The lowest ⁴S level of Ar¹⁵⁺, by projecting the repulsion

Ar¹⁵⁺ has three electrons around a clamped point nucleus of charge Z = 18. In the continuum, H = Σᵢ(pᵢ²/2 − 18/rᵢ) + Σᵢ<ⱼ 1/rᵢⱼ hartree. The sector ⁴S has spin 3/2, L = 0 and even parity, with multiplets at E₁ ≤ E₂ ≤ …. Enclose E₁.

Bounds and ranges are rounded outwards (lower ends down, upper ends up), with the blocks' levels rounded down. The shares kept and each step's gap come from the printed numbers.

Without repulsion the orbitals lie at −162/n², and ⁴S begins with 1s2s3s and 1s2p3p at −220.5. So E₁ ≥ −220.5. As Z → ∞ the lowest level becomes 93.8% 1s2s3s and 6.2% 1s2p3p. The hydrogenic Slater integrals of 1s2s3s, in units of Z, are F⁰ = 17/81, G⁰ = 16/729 for 1s2s; F⁰ = 815/8192, G⁰ = 189/32768 for 1s3s; F⁰ = 32857/390625, G⁰ = 73008/9765625 for 2s3s.

For a projector P on pair functions, Cauchy–Schwarz gives 1/r₁₂ ≥ P(P r₁₂ P)⁻¹P (Bazley). With a single function this replaces ⟨1/r₁₂⟩ by 1/⟨r₁₂⟩. At Z = 18 the three pairs of 1s2s3s ⁴S are:
pair | number | ⟨1/r₁₂⟩ | ⟨r₁₂⟩ | share kept
1s2s ³S | 1 | F⁰ − G⁰ = 3.383 | 0.3479 | 85%
1s3s ³S | 1 | F⁰ − G⁰ = 1.687 | 0.7562 | 78%
2s3s ³S | 1 | F⁰ − G⁰ = 1.379 | 0.8300 | 87%
Summed over pairs, that keeps 5.40 of a repulsion of 6.45. With 1s2p3p mixed in, the first-order repulsion is 0.35393Z = 6.37.

Let P cover all pairs from 1s–3s, 2p–3p, so that an electron outside this set feels no repulsion. Lower all omitted orbitals of each l to the first of them, written for instance ≥4s (Fox). This comparison Hamiltonian splits into blocks. The inner block, with all three in the set, has four states, starting at −214.9553. The others have infinitely degenerate levels. Here are the lowest few, one for each symmetry of the core, which is named by its largest component:
1s2s ³S + ≥4s: −199.5182 − 162/16 ≥ −209.6432
1s2p ³P° + ≥4p: −198.9950 − 162/16 ≥ −209.1200
1s + ≥3d, ≥3d: −162.0000 − 162/9 − 162/9 ≥ −198.0000
No such block undercuts −214.9553, so E₁ ≥ −214.9553.

Next we add hydrogenic shells or compact orbitals r^(l+j) exp(−14.4r), j = 0, 1, …, whose one-electron levels are also replaced by lower bounds. Compact (1,1) means one s and one p in all. At each step E₁ lies above the lesser of the two block columns, and below full CI in the same orbitals, all verified in interval arithmetic. Gaps are relative to 6.2290, the best CI energy's rise above −220.5, and times leave out the integrals and the other moves.
step | added | states | inner block's lowest level | lowest other block | CI | gap | seconds | other moves tried, and their gaps
1 | 1s–3s, 2p–3p | 4 | −214.9553 | ³S + ≥4s at −209.6432 | −214.1293 | 13% | 0.03 | –
2 | compact (1,1) | 16 | −214.5161 | ³S + ≥4s at −209.3645 | −214.1547 | 5.8% | <0.01 | 4s, 4p: 10%
3 | compact (2,2,1) | 46 | −214.3699 | ³S + ≥4s at −209.3145 | −214.2028 | 2.7% | 0.01 | 4s, 4p: 3.4%
4 | 4s, 4p | 90 | −214.3309 | ³S + ≥5s at −205.6680 | −214.2518 | 1.3% | 0.01 | compact (3,3,2,1): 1.3%; 3d: 2.7%
5 | compact (3,3,2,1) | 189 | −214.2999 | ³S + ≥5s at −205.6574 | −214.2633 | 0.59% | 0.03 | 5s, 5p: 1.0%; 3d: 1.3%
6 | compact (5,4,3,2) | 418 | −214.2846 | ³S + ≥5s at −205.6527 | −214.2700 | 0.23% | 0.05 | 5s, 5p: 0.48%; 3d: 0.55%
7 | compact (7,6,5,4,3) | 1342 | −214.2768 | ³S + ≥5s at −205.6487 | −214.2710 | 0.093% | 0.1 | 5s, 5p: 0.22%; 3d: 0.21%
8 | 3d | 1503 | −214.2765 | ³S + ≥5s at −205.6486 | −214.2710 | 0.088% | 0.2 | 5s, 5p: 0.090%
Thus −214.2765 ≤ E₁ ≤ −214.2710, from step 8.

These diagnostics are uncertified, and use unrounded values. The last CI state's repulsion of 6.09 comes mainly from the pair symmetries below. The fourth column is the share that the projection misses in each step's own CI state. The last is how far the lowest inner level, whichever state that then is, falls if this symmetry's repulsion is dropped.
symmetry | pairs | repulsion | missed at steps 1–8 | fall
³S | 2.88 | 5.74 | 13%, 2.8%, 0.90%, 0.61%, 0.35%, 0.20%, 0.085%, 0.081% | 6.22
³P° | 0.12 | 0.345 | 16%, 3.4%, 1.3%, 1.2%, 0.60%, 0.36%, 0.17%, 0.16% | 4.66
In all 0.0052 is missed, 89% of it in ³S pairs, against a last gap of 0.0055. Traces aside, the CI state (in brackets, the inner block's) has 2.878 (2.878) s and 0.122 (0.122) p electrons, and in unscreened orbitals it includes 92.7% (92.7%) 1s2s3s, 6.0% (6.0%) 1s2p3p and 0.85% (0.84%) 1s2s4s.

The ⁴S continuum starts at the lowest ³S level of Ar¹⁶⁺, which a separate calculation puts in [−199.1651, −199.1649]. So E₁ is bound by 15.1059 to 15.1116 hartree (411.05 to 411.21 eV). With the inner block's next level in place of its lowest, the lower bound on E₂ first clears −214.2710 at step 1, with −214.0508, and reaches −213.1099 at step 8, which proves E₂ − E₁ ≥ 1.1611.

Beyond first order, Δ = E₁ + (49/72)Z² − 0.35393Z lies in [−0.1473, −0.1417]. Projection and CI at other charges give:
Si¹¹⁺, Z = 14 (1s–4s, 2p–4p, 3d + 25 compact): E₁ in [−128.5801, −128.5759], Δ in [−0.1463, −0.1420]
Fe²³⁺, Z = 26 (1s–4s, 2p–4p, 3d + 25 compact): E₁ in [−451.0031, −450.9948], Δ in [−0.1498, −0.1414]